Nine pairs in 14 levels of a Dirac cone, with constant pairing

A grain has 14 twofold levels at ε₁, …, ε₁₄ = 0, 0.5, 0.9, 1.5, 2, 2.7, 3.4, 4.4, 5.7, 9.3, 10.7, 11.6, 12.4, 13. With b_i† creating a pair in level i and n_i = b_i†b_i = 0 or 1, H = Σ 2ε_i n_i − Σ G_ij b_i†b_j, where G_ij = 0.8 for all i and j. Bound the lowest energy E of 18 electrons that are all paired (2,002 states).

Bounds are rounded outwards (lower ones down, upper ones up). Gaps come from the printed numbers.

The best single filling of nine levels gives E ≤ 42.2 − 7.2 = 35. Second-order perturbation theory lowers that by 0.8²/7.2 + 0.8²/9.8 + 0.8²/10 + 0.8²/11.8 + … (45 terms) ≈ 1.716, to 33.284, which the bounds below show to be over E. ⟨H⟩ is linear in the positive matrix P_ij = ⟨b_i†b_j⟩ of trace 9, and a single pair's energies are ≥ −4.98, 0.39, 1.40, 2.49, 3.61, …, so E ≥ 9·(−4.98) = −44.82. Yang's cap of 9·6/14 = 27/7 on P's eigenvalues gives E ≥ (27/7)·(−4.98) + (27/7)·0.39 + (9/7)·1.40 ≥ −15.91.

Projected BCS gives E ≤ 30.940 and diagonalization gives E ≤ 30.765, a gain of 4.235 on the single filling, and gaps are shares of that. Minimizing ⟨H⟩ under more and more conditions that every state obeys (⪰ 0 marks a Gram matrix) gives lower bounds:
(1) P ⪰ 0, ⟨n_i⟩ ≤ 1 and Σ⟨n_i⟩ = 9 (105 moments, 30 ms): E ≥ −37.265, gap 1606%. This optimum has |P(1,2)| = 1.00, above √((1 − ⟨n₁⟩)(1 − ⟨n₂⟩)) = √((1 − 1.00)(1 − 1.00)), which (2) forbids.
(2) Holes, ⟨b_i b_j†⟩ ⪰ 0 (105 moments, 40 ms): E ≥ 26.852, gap 92%.
(3) Positive density matrices for all 91 sets of two levels (196 moments, 0.3 s): E ≥ 26.852, no gain to these digits.
(4) ⟨n_i n_j⟩ ⪰ 0 and Σ_j ⟨n_i n_j⟩ = 9⟨n_i⟩ (196 moments, 0.2 s): E ≥ 30.475, gap 6.8%.
(5) The 28 matrices ⟨m b_i†b_j + (1 − m) b_j b_i†⟩ ⪰ 0, with m = n_k or 1 − n_k and i, j ≠ k (196 moments, 0.3 s): E ≥ 30.475, no gain to these digits.
(6) Both halves of (5) separately, with Σ_(k≠i,j) ⟨n_k b_i†b_j⟩ = 8 P_ij for i ≠ j (1,288 moments, 2 s): E ≥ 30.512, gap 6.0%.
At (5), dropping (2) gives 30.346, (3) gives 27.202 and (4) gives 28.800.

Some of the moments at some of these optima (uncertified), beside the trial states':
optimum | (1) | (2) | (4) | (6) | projected BCS | diagonalization
⟨n₁⟩ | 1.00 | 0.88 | 0.96 | 0.96 | 0.97 | 0.97
⟨n₆⟩ | 1.00 | 0.75 | 0.93 | 0.93 | 0.94 | 0.94
⟨n₇⟩ | 1.00 | 0.68 | 0.92 | 0.92 | 0.93 | 0.93
⟨n₈⟩ | 0.82 | 0.55 | 0.90 | 0.90 | 0.90 | 0.90
⟨n₉⟩ | 0.50 | 0.50 | 0.84 | 0.84 | 0.85 | 0.85
⟨n₁₀⟩ | 0.19 | 0.50 | 0.23 | 0.23 | 0.21 | 0.21
⟨n₁₁⟩ | 0.15 | 0.50 | 0.14 | 0.14 | 0.13 | 0.13
⟨n₁₂⟩ | 0.13 | 0.50 | 0.11 | 0.11 | 0.10 | 0.10
⟨n₁₃⟩ | 0.11 | 0.44 | 0.09 | 0.09 | 0.08 | 0.08
⟨n₁₄⟩ | 0.10 | 0.38 | 0.07 | 0.07 | 0.07 | 0.07
P(9,1) | 0.71 | 0.25 | 0.07 | 0.07 | 0.07 | 0.06
P(9,8) | 0.64 | 0.47 | 0.11 | 0.11 | 0.11 | 0.11
P(9,10) | 0.31 | 0.50 | 0.27 | 0.26 | 0.21 | 0.22
P(9,11) | 0.27 | 0.50 | 0.19 | 0.19 | 0.18 | 0.18
P(9,14) | 0.22 | 0.43 | 0.13 | 0.13 | 0.13 | 0.13
P's top eigenvalue | 9.00 | 4.85 | 1.95 | 1.95 | 1.85 | 1.87

In all, E is 30.512 to 30.765, with the lower bound from step (6), whose own certificate isn't printed. Other sectors are bounded by separate runs of step (6) and of the trial states. A single electron added to level 10 blocks it and brings ε = 9.3, for an energy of 41.694 to 41.776, while 9 pairs have 30.512 to 30.765 and 10 have 47.859 to 48.056. The first minus the mean of the other two, an odd–even difference, is 2.283 to 2.591, so an unpaired electron in this level costs energy.